Weighted cluster bounds for the spinless t–V model on a two-dimensional net with 8-rings and three sites per cell at n = 4/9

Spinless fermions move on an infinite two-dimensional lattice with sites A, B and C in each cell. Each cell's bonds, with the far end's cell offset in brackets, are of three types:
  α: A–B, C–A(0,1)
  β: B–C
  γ: A–A(1,1)
Coordination numbers are 4 for A, and 2 for B and C.

  H = Σ_bonds [−t T_ij + V n_i n_j],

with T_ij = c†_i c_j + h.c. and n_i = c†_i c_i. Here t = 1 and V = 6. There are n = 4/9 fermions per site, or 4/3 per cell, and e is the ground-state energy per site. How well do clusters of 2 to 14 sites bound e from below?

Bounds are rounded outwards (lower ones down, upper ones up), and levels are rounded down unless marked “about”. Unless stated otherwise, gaps and percentages come from the printed numbers.

Single bonds. Sharing each site's terms equally among its bonds writes H − μ Σ n_i, with μ = −2, as a sum of two-site operators h.
  α, 2 per cell (1 = A, 2 = B): h = −T_12 + 6 n_1 n_2 + 0.5 n_1 + n_2. With N = 0 to 2 fermions the lowest levels are 0, 0.75 − 0.25√17 ≥ −0.2808 and 7.5.
  β, 1 per cell (1 = B, 2 = C): h = −T_12 + 6 n_1 n_2 + (n_1 + n_2). The levels are 0, 0 and 8.
  γ, 1 per cell (1 = A, 2 = A): h = −T_12 + 6 n_1 n_2 + 0.5(n_1 + n_2). The levels are 0, −0.5 and 7.
A cell has ⟨Σ n_i⟩ = 4/3, so e ≥ [2 × (−0.2808) + 0 − 0.5 − 2 × 4/3]/3 ≥ −1.2428.

Upper bounds come from trial states. Uncorrelated sites, filled at random, have energy 128/81. A Hartree–Fock state in a tripled cell (densities that differ by up to 0.91 on equivalent sites) gives e ≤ −0.2380. Separate strips holding 11/12 of the bonds, in matrix-product states of bond dimension 20, give e ≤ −0.2190. A gap is the distance from a lower bound to −0.2380, relative to the energy 128/81 + 0.2380 ≈ 1.8182 gained over the uncorrelated sites.

Anderson's clusters. Averaging a ground state over the lattice's symmetries keeps its energy and gives equivalent terms equal means. The equivalent sites are B ~ C. So if a cluster operator h has the same total coefficient, for each type of term, as one cell of H − μ Σ n_i, then 3e − (4/3)μ = ⟨h⟩, which is at least the lowest level λ of h over all sectors of particle number. Each bound has its own best μ, and a cluster's means refer to a mixture of the lowest states of h with the right density. Several clusters (I, II, …) may share h, and then their λ add. In equal sharing, each of them counts once for every symmetric copy that it has per cell. The table gives the lower bound on e when each total is shared equally, and when the shares are optimized. Sites are named by position, so B10 is site B of cell (1,0).
row | sites | shape | bonds | largest sector | equal weights | optimized | gap | seconds
(a) | A00 B00 C00; A00 B00 A11 | path; path | 1α 1β; 1α 1γ | 3 | −0.8353 | −0.6878 | 25% | <0.1
(b) | A00 B00 C00 A11 | path | 1α 1β 1γ | 6 | −0.6424 | −0.5956 | 20% | <0.1
(c) | A00 B00 C00 A11 B11 | path | 2α 1β 1γ | 10 | −0.7000 | −0.5632 | 18% | <0.1
(d) | A00 B00 C00 A01 A11 | path | 2α 1β 1γ | 10 | −0.6382 | −0.5648 | 18% | <0.1
(e) | A00 B00 C00 A11 B11 C11 | path | 2α 2β 1γ | 20 | −0.5906 | −0.5331 | 16% | <0.1
(f) | A00 B10 C10 A11 B11 A22 | tree | 2α 1β 2γ | 20 | −0.5650 | −0.4434 | 11% | 0.1
(g) | A00 B00 C00 A01 A11 B11 C11 | path | 3α 2β 1γ | 35 | −0.6465 | −0.5155 | 15% | 0.2
(h) | A00 B10 C10 A11 B11 C11 A22 | tree | 2α 2β 2γ | 35 | −0.4769 | −0.4005 | 8.9% | 0.1
(i) | A00 B00 C00 A01 A11 B11 C11 A12 | 8-ring | 4α 2β 2γ | 70 | −0.4278 | −0.4278 | 10% | <0.1
(j) | A00 A10 B10 C10 A11 B11 C11 A22 | tree | 3α 2β 2γ | 70 | −0.5415 | −0.3766 | 7.6% | 0.2
(k) | A00 B00 C00 A01 B01 A11 B11 C11 A12 | 8-ring, one dangling site | 5α 2β 2γ | 126 | −0.5321 | −0.4020 | 9.0% | 0.3
(l) | A00 A10 B10 C10 A11 B11 C11 A12 A22 | tree | 4α 2β 2γ | 126 | −0.4993 | −0.3758 | 7.6% | 0.2
(m) | A00 B00 C00 A01 B01 A11 B11 C11 A12 B12 | 8-ring, two dangling sites | 6α 2β 2γ | 252 | −0.5341 | −0.3856 | 8.1% | 0.4
(n) | A00 B00 C00 A01 C10 A11 B11 C11 A12 A22 | 8-ring, two dangling sites | 5α 2β 3γ | 252 | −0.5168 | −0.3752 | 7.5% | 0.6
(o) | A00 B00 C00 A01 A11 B11 C11 A12 A22 B22 C22 A23 | two 8-rings | 6α 3β 4γ | 924 | −0.4291 | −0.3812 | 7.9% | 0.8
(p) | A00 A10 B10 C10 A11 B11 A21 B21 C21 A22 B22 A33 | 8-ring, four dangling sites | 6α 2β 4γ | 924 | −0.5382 | −0.3520 | 6.3% | 1
(q) | A00 B00 C00 A01 C10 A11 B11 C11 A12 B12 A22 B22 C22 A23 | two 8-rings, two dangling sites | 8α 3β 4γ | 3432 | −0.4832 | −0.3473 | 6.0% | 3
With equal weights (c), (g), (j), (k), (l), (m), (n), (o), (p) and (q) each lose to some smaller cluster. Optimized, (h) with 7 sites beats every equal-weight row. At equal size, optimized (j) beats (i), (l) beats (k) and (p) beats (o) despite having fewer bonds.

Number the sites as listed, from 1. Row (a) has bonds α 12, β 23 in I and α 12, γ 13 in II. Its optimized weights, at μ = 3.29, round to
  h on I = −1.39 T_12 − T_23 + 5.88 n_1 n_2 + 6 n_2 n_3 − 1.21 n_1 − 2.82 n_2 − 2.28 n_3.
  h on II = −0.61 T_12 − T_13 + 6.12 n_1 n_2 + 6 n_1 n_3 − 1.4 n_1 − 0.68 n_3 − 1.48 n_2.
With 0, 1, 2, … fermions the lowest levels are about 0.00, −4.060, −4.050, 5.57 on I; 0.00, −2.392, −2.396, 8.56 on II. The proved minima give e ≥ [−4.0599 − 2.3964 + 3.29 × 4/3]/3 ≥ −0.6899. A separate certificate, not shown, has less rounded coefficients, and its own minima over all particle numbers give −0.6878.

Row (e) has bonds α 12 45, β 23 56, γ 14. Its optimized weights, at μ = 2.83, round to
  h = −2(T_12 + T_45)/2 − (T_23 + T_56)/2 − T_14 + 12(n_1 n_2 + n_4 n_5)/2 + 6(n_2 n_3 + n_5 n_6)/2 + 6 n_1 n_4 − 2.83(n_1 + n_4)/2 − 3.75(n_2 + n_5)/2 − 1.91(n_3 + n_6)/2.
The levels are about 0.00, −3.22, −5.372, −5.373, −3.37, 3.71, 15.51. The proved minimum gives e ≥ [−5.3726 + 2.83 × 4/3]/3 ≥ −0.5331.

Row (f) has bonds α 34 45, β 23, γ 14 46. Its optimized weights, at μ = 2.04, round to
  h = −1.81 T_34 − 0.19 T_45 − T_23 − (T_14 + T_46)/2 + 6.52 n_3 n_4 + 5.48 n_4 n_5 + 6 n_2 n_3 + 6(n_1 n_4 + n_4 n_6)/2 − 0.27(n_1 + n_6)/2 − 1.77 n_4 − 1.15 n_2 − 2.18 n_3 − 0.75 n_5.
The levels are about 0.00, −4.053, −4.049, −4.00, −4.052, 1.10, 17.88. The proved minimum gives e ≥ [−4.0526 + 2.04 × 4/3]/3 = −0.4442. A separate certificate with less rounded coefficients gives −0.4434.

Row (l) has bonds α 23 45 56 78, β 34 67, γ 15 59. In its certificate, at μ = 2.35, h is the sum over rows of the coefficient times the average of the operators.
operators | equal share | mean at equal shares (uncertified) | optimized coefficient, rounded
T_ij on α bonds, total −2:
  T_23, T_78 | 1/2 | 0.50 | −0.11
  T_45, T_56 | 1/2 | 0.06 | −1.89
n_i n_j on α bonds, total 12:
  n_2 n_3, n_7 n_8 | 1/2 | 0.0001 | 2.62
  n_4 n_5, n_5 n_6 | 1/2 | 0.005 | 9.38
n_i on A, total −2.35:
  n_1, n_9 | 2/5 | 0.97 | −0.32
  n_2, n_8 | 2/5 | 0.11 | −0.49
  n_5 | 1/5 | 0.04 | −1.54
n_i on B and C, total −4.7:
  n_3, n_7 | 1/2 | 0.56 | −1.7
  n_4, n_6 | 1/2 | 0.34 | −3
The terms that leave no choice add −(T_34 + T_67)/2 − (T_15 + T_59)/2 + 6(n_3 n_4 + n_6 n_7)/2 + 6(n_1 n_5 + n_5 n_9)/2.
The levels are about 0.00, −3.00, −4.10, −4.261, −4.14, −4.18, −4.261, −0.73, 2.84, 16.95. The proved minimum gives e ≥ [−4.2608 + 2.35 × 4/3]/3 ≥ −0.3759. Keeping more decimals of the minimum gives −0.3758. Equal weights let ⟨n_1⟩ exceed ⟨n_5⟩ by 0.93, and the optimum brings both to about 0.36.

Reweighting (l) gains 0.1235, or 47% of its gap at equal weights. By the unrounded bounds of separate runs, reweighting only T_ij gives 52% of that gain, only n_i gives 50% and only n_i n_j gives 4%. Reweighting all but T_ij gives 62%, all but n_i gives 61% and all but n_i n_j gives 89%.

The gap 0.1378 of (l) splits among the terms of H by the difference of their uncertified means:
term | coefficient per site | mean in the bound | in the best trial state | part of the gap
T_ij on α bonds | −2/3 | 0.32734 | 0.19501 | 0.088
T_ij on β bonds | −1/3 | 0.55058 | 0.53839 | 0.004
T_ij on γ bonds | −1/3 | 0.29168 | 0.13727 | 0.051
n_i n_j on α bonds | 4 | 0.01696 | 0.01664 | −0.001
n_i n_j on β bonds | 2 | 0.02020 | 0.01553 | −0.009
n_i n_j on γ bonds | 2 | 0.00748 | 0.00976 | 0.005

Result: −0.3473 ≤ e ≤ −0.2380, a gap of 6.0%. The lower bound comes from row (q), by a separate certificate that is not shown.